A one-dimensional cluster A₃B₂ with contact forces

The real line holds three bosons A of mass 1 and two bosons B of mass 2. H = Σpᵢ²/2mᵢ + Σgᵢⱼδ(xᵢ − xⱼ) over ten pairs (ħ = 1), where g(AA) = −1, g(AB) = −3 and g(BB) = 0. Is A₃B₂ stable, and where is the bottom E of its spectrum?

Decimal bounds, including those on the margin of stability, are rounded outwards (lower ones down, upper ones up). Percentages come from the printed bounds.

A pair of reduced mass μ has the cusp exp(−κ|x|), with κ = −μg: κ(AA) = 1 × 1/2 = 1/2, κ(AB) = 3 × 2/3 = 2 and κ(BB) = 0 × 1 = 0. So A₂ is bound at −½ × 1/2 × 1 = −1/4 and AB is bound at −½ × 2 × 3 = −3.

Hall–Post: the internal kinetic energy is the sum of the pairs' relative ones with weights (mᵢ + mⱼ)/7, and each weight divides that pair's energy. That gives E ≥ −3 × (1/4)/(2/7) − 6 × 3/(3/7) = −357/8 = −44.6250.

Barta: E is at least the least Hψ/ψ of any positive ψ. The product ψ of the ten cusps cancels every δ, and decays in each gap at the rate a = Σκ of the pairs spanning it. With vᵢ = −∂ᵢ ln ψ/mᵢ, the six orderings up to reflection have
ordering | a | v | Hψ/ψ = −Σ½mv² | probability
AAABB | 5, 9, 12, 6 | −5, −4, −3, 3, 3 | −25/2 − 8 − 9/2 − 9 − 9 = −43 | 245/2258
AABAB | 5, 9, 7, 6 | −5, −4, 1, 1, 3 | −25/2 − 8 − 1 − 1/2 − 9 = −31 | 210/1129
AABBA | 5, 9, 7, 5 | −5, −4, 1, 1, 5 | −25/2 − 8 − 1 − 1 − 25/2 = −35 | 252/1129
ABAAB | 5, 7, 7, 6 | −5, −1, 0, 1, 3 | −25/2 − 1 − 1/2 − 9 = −23 | 270/1129
ABABA | 5, 7, 7, 5 | −5, −1, 0, 1, 5 | −25/2 − 1 − 1 − 25/2 = −27 | 162/1129
BAAAB | 6, 7, 7, 6 | −3, −1, 0, 1, 3 | −9 − 1/2 − 1/2 − 9 = −19 | 225/2258
The least value, in AAABB, proves E ≥ −43. The probabilities go as 1/Πa, halved for ABABA and BAAAB with no separate mirror image, and averaging gives E ≤ −33319/1129 ≤ −29.5119.

The v need not be a gradient. Squaring ∂ᵢ + mᵢvᵢ proves E ≥ −max Σ½mv² whenever the separation speeds of two neighbours, before and after their exchange, add up to at least −2g: 2 for AA, 6 for AB and 0 for BB. The optimum rounds to this, with v reversed and negated in mirror images.
ordering | v | Σ½mv²
AAABB | −4.34, −3.34, −2.34, 2.51, 2.51 | 30.3336
AABAB | −4.73, −3.73, 0.2, 1.35, 3.36 | 30.38375
AABBA | −4.62, −3.62, 0.85, 0.85, 4.84 | 30.3822
ABAAB | −5.03, −1.86, 0.21, 1.21, 3.68 | 30.40655
ABABA | −5.06, −1.53, 0, 1.53, 5.06 | 30.2854
BAAAB | −3.83, −1, 0, 1, 3.83 | 30.3378
In AABBA, for instance, AA has 2 × 1 = 2, AB has 4.47 + 1.53 = 6 with ABABA, BB has 2 × 0 = 0 and BA has 3.99 + 2.01 = 6 with AABAB. Hence E ≥ −30.40655.

For an upper bound, let the rate in a gap depend freely on the two groups that it separates: a = 4.9 for A–A₂B₂, 6.6 for B–A₃B, 8.6 for A₂–AB₂, 7.7 for AB–A₂B and 11.2 for B₂–A₃.
ordering | probability | v | Σ½mv² | contacts Σga
AAABB | 0.1293 | −4.9, −3.7, −2.6, 2.3, 3.3 | 38.41 | −4.9 − 8.6 − 33.6 = −47.1
AABAB | 0.1880 | −4.9, −3.7, 0.45, 1.1, 3.3 | 30.55 | −4.9 − 25.8 − 23.1 − 19.8 = −73.6
AABBA | 0.2533 | −4.9, −3.7, 0.45, 1.4, 4.9 | 33.02 | −4.9 − 25.8 − 14.7 = −45.4
ABAAB | 0.2100 | −4.9, −1.4, 0, 1.1, 3.3 | 25.46 | −14.7 − 23.1 − 7.7 − 19.8 = −65.3
ABABA | 0.1414 | −4.9, −1.4, 0, 1.4, 4.9 | 27.93 | −14.7 − 23.1 − 23.1 − 14.7 = −75.6
BAAAB | 0.0780 | −3.3, −1.1, 0, 1.1, 3.3 | 22.99 | −19.8 − 7.7 − 7.7 − 19.8 = −55
The unrounded entries give E ≤ −29.9599, and sums of 3, 8 and 24 such functions, with identical particles told apart and then symmetrized, give −30.0031, −30.1106 and −30.1271 (6.7 s).

Against E ≤ −30.1271, relative gaps are 48% for Hall–Post, 43% for Barta and 0.79% for the unrounded v, whose bound is −30.3637 (20 ms). Uncertified, the optimum's multipliers (and the trial state) give probability 0.268 (0.253) to AABBA, 0.187 (0.202) to ABAAB and 0.193 (0.195) to AABAB, the trial state's three likeliest orderings, while ⟨δ⟩ is 2.23 (2.23) for AA, 3.00 (2.97) for AB and 2.53 (2.69) for BB.

The same bound on the fragments gives thresholds of at least −17.0541 for A + A₂B₂, at least −13.4274 for B + A₃B, at least −10.3960 for AB + A₂B, at least −7.1254 for A₂ + AB₂ and −1 for B₂ + A₃. So A₃B₂ is stable, by at least 13.0730, or about 43% of |E|.